Concavity between exact solutions for a sextic potential in four dimensions

(a) A particle in four dimensions has H = −∇² + V with V = 9r⁶ + 18r⁴ − 19r² (ħ²/2m = 1). E₀ is its lowest energy with angular momentum ℓ = 1. Enclose E₀ using nearby potentials whose lowest states are known in closed form.
(b) As in (a), with V = 9r⁶ + 18r⁴ − 25r² and ℓ = 2.
(c) As in (a), with V = 9r⁶ + 18r⁴ − 31r² and ℓ = 3.

Bounds, including those on roots, are rounded outwards (lower ones down, upper ones up). Gaps and percentages come from the rounded numbers as printed.

(a) Writing ψ = rYf(r), with Y a spherical harmonic, makes f a radial function in 6 dimensions, with ∇²f = f″ + 5f′/r and weight r⁵.

Let λ be the coefficient of r² in V, here −19. The lowest level E(λ) is a minimum of linear functions, so it is concave. With φ = e^(−3r⁴/4 − 3r²/2),
  Hφ = [(λ + 15)r² + 18]φ
  H(r²φ) = [(λ + 27)r⁴ + 30r² − 12]φ
  H(r⁴φ) = [(λ + 39)r⁶ + 42r⁴ − 32r²]φ
At λ = −12N − 15, H keeps polynomials of degree N in r², times φ. The N + 1 eigenfunctions so found have at most N nodes, so they are the lowest.

N = 0, λ = −15: E = 18.

N = 1, λ = −27: the matrix [[18, −12], [−12, 30]] has the characteristic polynomial E² − 48E + 396, with lowest root 24 − 6√5, between 10.5835 and 10.5836.

N = 2, λ = −39: the matrix [[18, −12, 0], [−24, 30, −32], [0, −12, 42]] has the characteristic polynomial E³ − 90E² + 1884E − 3672, with lowest root between 2.1682 and 2.1683.

The chord from N = 0 to 1 lies under the curve, so E₀ ≥ (2/3)(18) + (1/3)(10.5835) ≥ 15.5278. The chord from N = 2 to 1, continued, lies over it: E₀ ≤ (5/3)(10.5836) − (2/3)(2.1682) ≤ 16.1939.

A trial state does better. Take f = (1 + 5r²)φ with φ = e^(−15r²/4), so that f′/φ = 5r/2 − 75r³/2. Averaging over the normalized φ², ⟨rⁿ⁺²⟩/⟨rⁿ⟩ = (n + 6)/15, so ⟨r²⟩ = 2/5, ⟨r⁴⟩ = 16/75, ⟨r⁶⟩ = 32/225, ⟨r⁸⟩ = 128/1125 and ⟨r¹⁰⟩ = 1792/16875. Then
  norm = ⟨25r⁴ + 10r² + 1⟩ = 16/3 + 4 + 1 = 31/3
  kinetic = ⟨5625r⁶/4 − 375r⁴/2 + 25r²/4⟩ = 200 − 40 + 5/2 = 325/2
  potential = ⟨225r¹⁰ + 540r⁸ − 286r⁶ − 172r⁴ − 19r²⟩ = 1792/75 + 1536/25 − 9152/225 − 2752/75 − 38/5 = 82/225
and E₀ ≤ (325/2 + 82/225)/(31/3) = 73289/4650 < 15.7611.

So 15.5278 ≤ E₀ ≤ 15.7611, a gap of 1.2% of the height above the bottom of the well (19.8). Numerically (uncertified) E₀ ≈ 15.62883. On the same scale the lower bound misses it by 0.51%, and the upper bounds 16.1939 and 15.7611 by 2.9% and 0.67%.

(b) Writing ψ = r²Yf(r), with Y a spherical harmonic, makes f a radial function in 8 dimensions, with ∇²f = f″ + 7f′/r and weight r⁷.

Let λ be the coefficient of r² in V, here −25. With φ = e^(−3r⁴/4 − 3r²/2),
  Hφ = [(λ + 21)r² + 24]φ
  H(r²φ) = [(λ + 33)r⁴ + 36r² − 16]φ
  H(r⁴φ) = [(λ + 45)r⁶ + 48r⁴ − 40r²]φ
At λ = −12N − 21, H keeps polynomials of degree N in r², times φ.

N = 0, λ = −21: E = 24.

N = 1, λ = −33: the matrix [[24, −16], [−12, 36]] has the characteristic polynomial E² − 60E + 672, with lowest root 30 − 2√57, between 14.9003 and 14.9004.

N = 2, λ = −45: the matrix [[24, −16, 0], [−24, 36, −40], [0, −12, 48]] has the characteristic polynomial E³ − 108E² + 2880E − 11520, with lowest root between 4.8386 and 4.8387.

The chord from N = 0 to 1 lies under the curve, so E₀ ≥ (2/3)(24) + (1/3)(14.9003) ≥ 20.9667. The chord from N = 2 to 1, continued, lies over it: E₀ ≤ (5/3)(14.9004) − (2/3)(4.8386) ≤ 21.6083.

A trial state does better. Take f = φ = r² e^(−4r²), so that f′/φ = 2/r − 8r. Averaging over the normalized φ², ⟨rⁿ⁺²⟩/⟨rⁿ⟩ = (n + 12)/16, so ⟨1/r²⟩ = 8/5, ⟨r²⟩ = 3/4, ⟨r⁴⟩ = 21/32 and ⟨r⁶⟩ = 21/32. Then
  kinetic = ⟨64r² − 32 + 4/r²⟩ = 48 − 32 + 32/5 = 112/5
  potential = ⟨9r⁶ + 18r⁴ − 25r²⟩ = 189/32 + 189/16 − 75/4 = −33/32
and E₀ ≤ 112/5 − 33/32 = 3419/160 < 21.3688.

So 20.9667 ≤ E₀ ≤ 21.3688, a gap of 1.4% of the height above the bottom of the well (27.9). Numerically (uncertified) E₀ ≈ 21.06666. On the same scale the lower bound misses it by 0.36%, and the upper bounds 21.6083 and 21.3688 by 1.9% and 1.1%.

(c) Writing ψ = r³Yf(r), with Y a spherical harmonic, makes f a radial function in 10 dimensions, with ∇²f = f″ + 9f′/r and weight r⁹.

Let λ be the coefficient of r² in V, here −31. With φ = e^(−3r⁴/4 − 3r²/2),
  Hφ = [(λ + 27)r² + 30]φ
  H(r²φ) = [(λ + 39)r⁴ + 42r² − 20]φ
  H(r⁴φ) = [(λ + 51)r⁶ + 54r⁴ − 48r²]φ
At λ = −12N − 27, H keeps polynomials of degree N in r², times φ.

N = 0, λ = −27: E = 30.

N = 1, λ = −39: the matrix [[30, −20], [−12, 42]] has the characteristic polynomial E² − 72E + 1020, with lowest root 36 − 2√69, between 19.3867 and 19.3868.

N = 2, λ = −51: the matrix [[30, −20, 0], [−24, 42, −48], [0, −12, 54]] has the characteristic polynomial E³ − 126E² + 4092E − 24840, with lowest root between 7.8493 and 7.8494.

The chord from N = 0 to 1 lies under the curve, so E₀ ≥ (2/3)(30) + (1/3)(19.3867) ≥ 26.4622. The chord from N = 2 to 1, continued, lies over it: E₀ ≤ (5/3)(19.3868) − (2/3)(7.8493) ≤ 27.0785.

A trial state does better. Take f = φ = r² e^(−4r²), so that f′/φ = 2/r − 8r. Averaging over the normalized φ², ⟨rⁿ⁺²⟩/⟨rⁿ⟩ = (n + 14)/16, so ⟨1/r²⟩ = 4/3, ⟨r²⟩ = 7/8, ⟨r⁴⟩ = 7/8 and ⟨r⁶⟩ = 63/64. Then
  kinetic = ⟨64r² − 32 + 4/r²⟩ = 56 − 32 + 16/3 = 88/3
  potential = ⟨9r⁶ + 18r⁴ − 31r²⟩ = 567/64 + 63/4 − 217/8 = −161/64
and E₀ ≤ 88/3 − 161/64 = 5149/192 < 26.8178.

So 26.4622 ≤ E₀ ≤ 26.8178, a gap of 0.97% of the height above the bottom of the well (36.7). Numerically (uncertified) E₀ ≈ 26.55977. On the same scale the lower bound misses it by 0.27%, and the upper bounds 27.0785 and 26.8178 by 1.4% and 0.70%.